Bounds on the lowest ²Σ⁺ and ⁴Σ⁺ levels of LiH₃³⁺ (line, R = 0.8 bohr)

Three electrons move in the continuum around fixed nuclei: Li, H(1), H(2) and H(3) lie on a line in that order, with spacing R, where R = 0.8. In atomic units Ĥ = h₁ + h₂ + h₃ + 1/r₁₂ + 1/r₁₃ + 1/r₂₃, with h = −∇²/2 − 3/r_Li − 1/r_H(1) − 1/r_H(2) − 1/r_H(3). Energies omit the nuclear repulsion, 2·1/0.8 + 3/0.8 + 1/1.6 + 3/1.6 + 3/2.4 = 10. The point group is C∞v, of whose rotations about the z axis only multiples of 45° are used to sort the states. In each of the sectors ²Σ⁺ (totally symmetric) and ⁴Σ⁺, the levels are E₀ ≤ E₁ ≤ …, with each multiplet counted once. Enclose E₀.

Bounds are rounded outwards (lower ones and ρ down, upper ones up). Percentage gaps come from the printed numbers.

The simplest bound unites the centres. With the hydrogen-like g_A = −∇²/2 − 6/r_A, h = (1/2)g_Li + (1/6)g_H(1) + (1/6)g_H(2) + (1/6)g_H(3), so dropping the repulsion and filling each g's shells gives at least −40.5 for doublets (1s² 2s) and −27 for quartets (1s 2s 2p). The states of h below −0.95 are counted by the eigenvalues above 1 of its Birman–Schwinger kernel. Expanding that in 2024 Sturmians, with a bound on the rest, shows that eigenvalue number 28 is at most 0.973, so there are only 27: 9×σ + 5×π + 3×δ + φ. Gaussian orbitals |i⟩ approximate those, and 2×π + 4×σ more allow for correlation. Bounds on their residuals prove h ≥ Σ eᵢ|i⟩⟨i| − 0.95(1 − P), where P projects on all 35. These are the main ones used below, with their radius about the centre of charge, their mean inverse distance from each kind of centre (which shows where they sit) and their e:

orbital | √⟨r²⟩ | ⟨1/r_Li⟩ | ⟨1/r_H(1)⟩ | ⟨1/r_H(2)⟩ | ⟨1/r_H(3)⟩ | e
1σ | 0.896 | 2.92 | 1.41 | 0.69 | 0.44 | −6.880
2σ | 1.07 | 0.97 | 1.37 | 1.55 | 0.93 | −4.296
1π | 1.43 | 0.89 | 0.89 | 0.68 | 0.48 | −2.900
3σ | 1.63 | 0.80 | 1.03 | 0.96 | 1.17 | −2.824
4σ | 2.0 | 0.87 | 0.63 | 0.51 | 0.44 | −2.400
5σ | 2.4 | 0.54 | 0.58 | 0.67 | 0.50 | −1.876
1δ | 2.3 | 0.50 | 0.52 | 0.47 | 0.40 | −1.647
6σ | 3.1 | 0.47 | 0.56 | 0.51 | 0.52 | −1.409
1φ | 3.5 | 0.32 | 0.33 | 0.32 | 0.29 | −1.031

Without repulsion a configuration has its bare energy, the sum of its e. Bazley's projection restores part of the repulsion: by Cauchy–Schwarz, 1/r₁₂ is at least the operator that is (Q r₁₂ Q)⁻¹ on a set Q of orbital pairs and 0 elsewhere. One use of it is to split Ĥ into pairs, as half the sum of hᵢ + hⱼ + 2/rᵢⱼ. Each term is then above −9.819 (³Σ⁺) as a triplet and −10.828 (¹Σ⁺) as a singlet. That gives (3/4)(−9.819 − 10.828) ≥ −15.486 for doublets, which have on average 3/2 pairs of each kind, and (3/2)(−9.819) ≥ −14.729 for quartets, whose three pairs are all triplets. With the three projected repulsions kept together, a state with an electron outside P is only known to lie above the other two electrons' bound plus that electron's −0.95. That is a ceiling on the bounds, at −12.197 − 0.95 = −13.147 for doublets and −10.468 − 0.95 = −11.418 for quartets. With all pairs in Q, the sectors with the lowest bounds are:

sector | lowest configuration | bare | configurations | E₀ ≥
²Σ⁺ | (1σ)² 2σ | −6.880 − 6.880 − 4.296 = −18.056 | 1687 | −15.055
²Π | (1σ)² 1π | −6.880 − 6.880 − 2.900 = −16.660 | 2364 | −13.709
²Δ | (1σ)² 1δ | −6.880 − 6.880 − 1.647 = −15.407 | 1758 | ceiling
²Φ | (1σ)² 1φ | −6.880 − 6.880 − 1.031 = −14.791 | 1204 | ceiling
⁴Σ⁺ | 1σ 2σ 3σ | −6.880 − 4.296 − 2.824 = −14.000 | 682 | −12.073
⁴Π | 1σ 2σ 1π | −6.880 − 4.296 − 2.900 = −14.076 | 1102 | −12.071
⁴Δ | 1σ 2σ 1δ | −6.880 − 4.296 − 1.647 = −12.823 | 800 | ceiling
⁴Σ⁻ | 1σ (1π)² | −6.880 − 2.900 − 2.900 = −12.680 | 539 | ceiling
⁴Φ | 1σ 2σ 1φ | −6.880 − 4.296 − 1.031 = −12.207 | 546 | ceiling

The next bare energies in ²Σ⁺ are (1σ)² 3σ at −16.584, (1σ)² 4σ at −16.160 and (1σ)² 5σ at −15.636. The next bare energies in ⁴Σ⁺ are 1σ 2σ 4σ at −13.576, 1σ 2σ 5σ at −13.052 and 1σ 2σ 6σ at −12.585. With Q limited to pairs of the lowest orbitals (53 s in all), the ceiling and the first two levels' bounds are:

orbitals | ²Σ⁺ ceiling | E₀ ≥ | E₁ ≥ | ⁴Σ⁺ ceiling | E₀ ≥ | E₁ ≥
2 | −13.329 | −15.319 | −15.204 | −11.481 | −13.356 | −12.932
4 | −13.323 | −15.313 | −15.198 | −11.481 | −13.356 | −12.932
5 | −13.315 | −15.276 | −14.766 | −11.450 | −12.901 | −12.377
8 | −13.283 | −15.240 | −14.210 | −11.447 | −12.374 | −12.199
13 | −13.278 | −15.228 | −13.938 | −11.443 | −12.176 | −11.903
18 | −13.266 | −15.209 | −13.906 | −11.438 | −12.145 | −11.863
27 | −13.264 | −15.206 | −13.903 | −11.437 | −12.141 | −11.861
31 | −13.240 | −15.165 | −13.846 | −11.428 | −12.093 | −11.843
35 | −13.147 | −15.055 | −13.743 | −11.418 | −12.073 | −11.815

For a normalized ψ of K symmetrized correlated Gaussians, λ = ⟨Ĥ⟩ is an upper bound and r = (Ĥ − λ)ψ is the residual. If λ < ρ ≤ E₁, then (Ĥ − E₀)(Ĥ − ρ) ≥ 0, which gives Temple's E₀ ≥ λ − ‖r‖²/(ρ − λ). Even with half its kinetic energy, h is certified to stay above −12.4. So with T the electrons' kinetic energy and any s > 0, Ĥ + c ≥ (T + s)/2 for c = 37.2 + s/2. Dividing the product by Ĥ + c discounts the residual's short wavelengths, and gives the weighted bound E₀ ≥ λ − μ(ρ + c)/(ρ − λ) for a certified μ ≥ 2⟨r|(T + s)⁻¹|r⟩. Both norms are rounded up far enough to cover the rounding of λ.

²Σ⁺ has ρ = −13.743, s = 10 and c = 42.2:

K | λ | ‖r‖² | μ | Temple's bound | weighted bound | seconds
4 | −14.658 | 27.3 | 0.262 | −44.5 | −22.807 | 0.4
8 | −14.789 | 24.2 | 0.162 | −38.0 | −19.197 | 0.9
16 | −14.851 | 15.9 | 0.0745 | −29.3 | −16.765 | 1.9
32 | −14.883 | 9.97 | 0.0268 | −23.63 | −15.552 | 5.3
64 | −14.893 | 5.73 | 0.00842 | −19.88 | −15.102 | 17
128 | −14.8969 | 3.07 | 0.00224 | −17.56 | −14.9522 | 59
256 | −14.8977 | 1.53 | 0.000459 | −16.23 | −14.9091 | 240

In the last row ρ − λ = 1.1547, so the weighted bound subtracts 0.000459·28.457/1.1547 ≤ 0.0114.

⁴Σ⁺ has ρ = −11.815, s = 10 and c = 42.2:

K | λ | ‖r‖² | μ | Temple's bound | weighted bound | seconds
4 | −11.689 | 20.7 | 0.290 | no bound | no bound | 0.4
8 | −11.861 | 18.9 | 0.197 | −422.8 | −141.989 | 0.9
16 | −11.959 | 12.5 | 0.0923 | −98.8 | −31.435 | 2.1
32 | −12.006 | 9.94 | 0.0446 | −64.1 | −19.102 | 5.8
64 | −12.026 | 5.87 | 0.0152 | −39.9 | −14.215 | 18
128 | −12.032 | 3.42 | 0.00437 | −27.8 | −12.644 | 61
256 | −12.034 | 1.66 | 0.00115 | −19.62 | −12.194 | 230

In the last row ρ − λ = 0.219, so the weighted bound subtracts 0.00115·30.385/0.219 ≤ 0.160.

Here are the lower bounds together. In brackets is each one's gap to the best upper bound, relative to the ionization energy (the ion's ground energy, from a separate trial function, less this level's upper bound: −12.071 + 14.897 = 2.826 for ²Σ⁺) and the mean electron repulsion (1.851 for ⁴Σ⁺).

method | ²Σ⁺ | ⁴Σ⁺
united centres | −40.5 (906%) | −27 (809%)
bare | −18.056 (112%) | −14.000 (106%)
pairs | −15.486 (21%) | −14.729 (146%)
Bazley, 35 orbitals | −15.055 (5.6%) | −12.073 (2.1%)
Temple | −16.23 (47%) | −19.62 (410%)
weighted | −14.9091 (0.40%) | −12.194 (8.6%)
E₀ ∈ | [−14.9091, −14.8977] | [−12.073, −12.034]

⁴Σ⁺ − ²Σ⁺ is in [2.8247, 2.8751], and the first row whose bound on ⁴Σ⁺ proves that order is "bare". Adding 10 for the centres puts ²Σ⁺ above −4.910, at least 2.812 above separated ground-state Li⁺ + H + H⁺ + H⁺ (at most −(3 − 5/16)² − 1/2 ≤ −7.722, by a screened 1s² trial function). Adding 10 for the centres puts ⁴Σ⁺ above −2.073, at least 3.427 above separated ground-state Li²⁺ + H + H + H⁺ (−9/2 − 1/2 − 1/2 = −5.5). The lowest doublet is ²Σ⁺, as the same methods give ²Π ≥ −13.709 and at least −13.147 in every other sector. With only ⁴Π ≥ −12.071 from Bazley's projection, this does not prove ⁴Σ⁺ to be the lowest quartet. The last trial functions have these means, which are not bounds (Σ runs over the electrons or their pairs, and equivalent centres are averaged):

state | kinetic energy | r₁₂ | Σ1/rᵢⱼ | Σ1/r_Li | Σ1/r_H(1) | Σ1/r_H(2) | Σ1/r_H(3)
²Σ⁺ | 9.204 | 1.51 | 2.866 | 6.042 | 3.807 | 2.957 | 2.079
⁴Σ⁺ | 8.503 | 1.99 | 1.851 | 4.454 | 3.526 | 3.009 | 2.493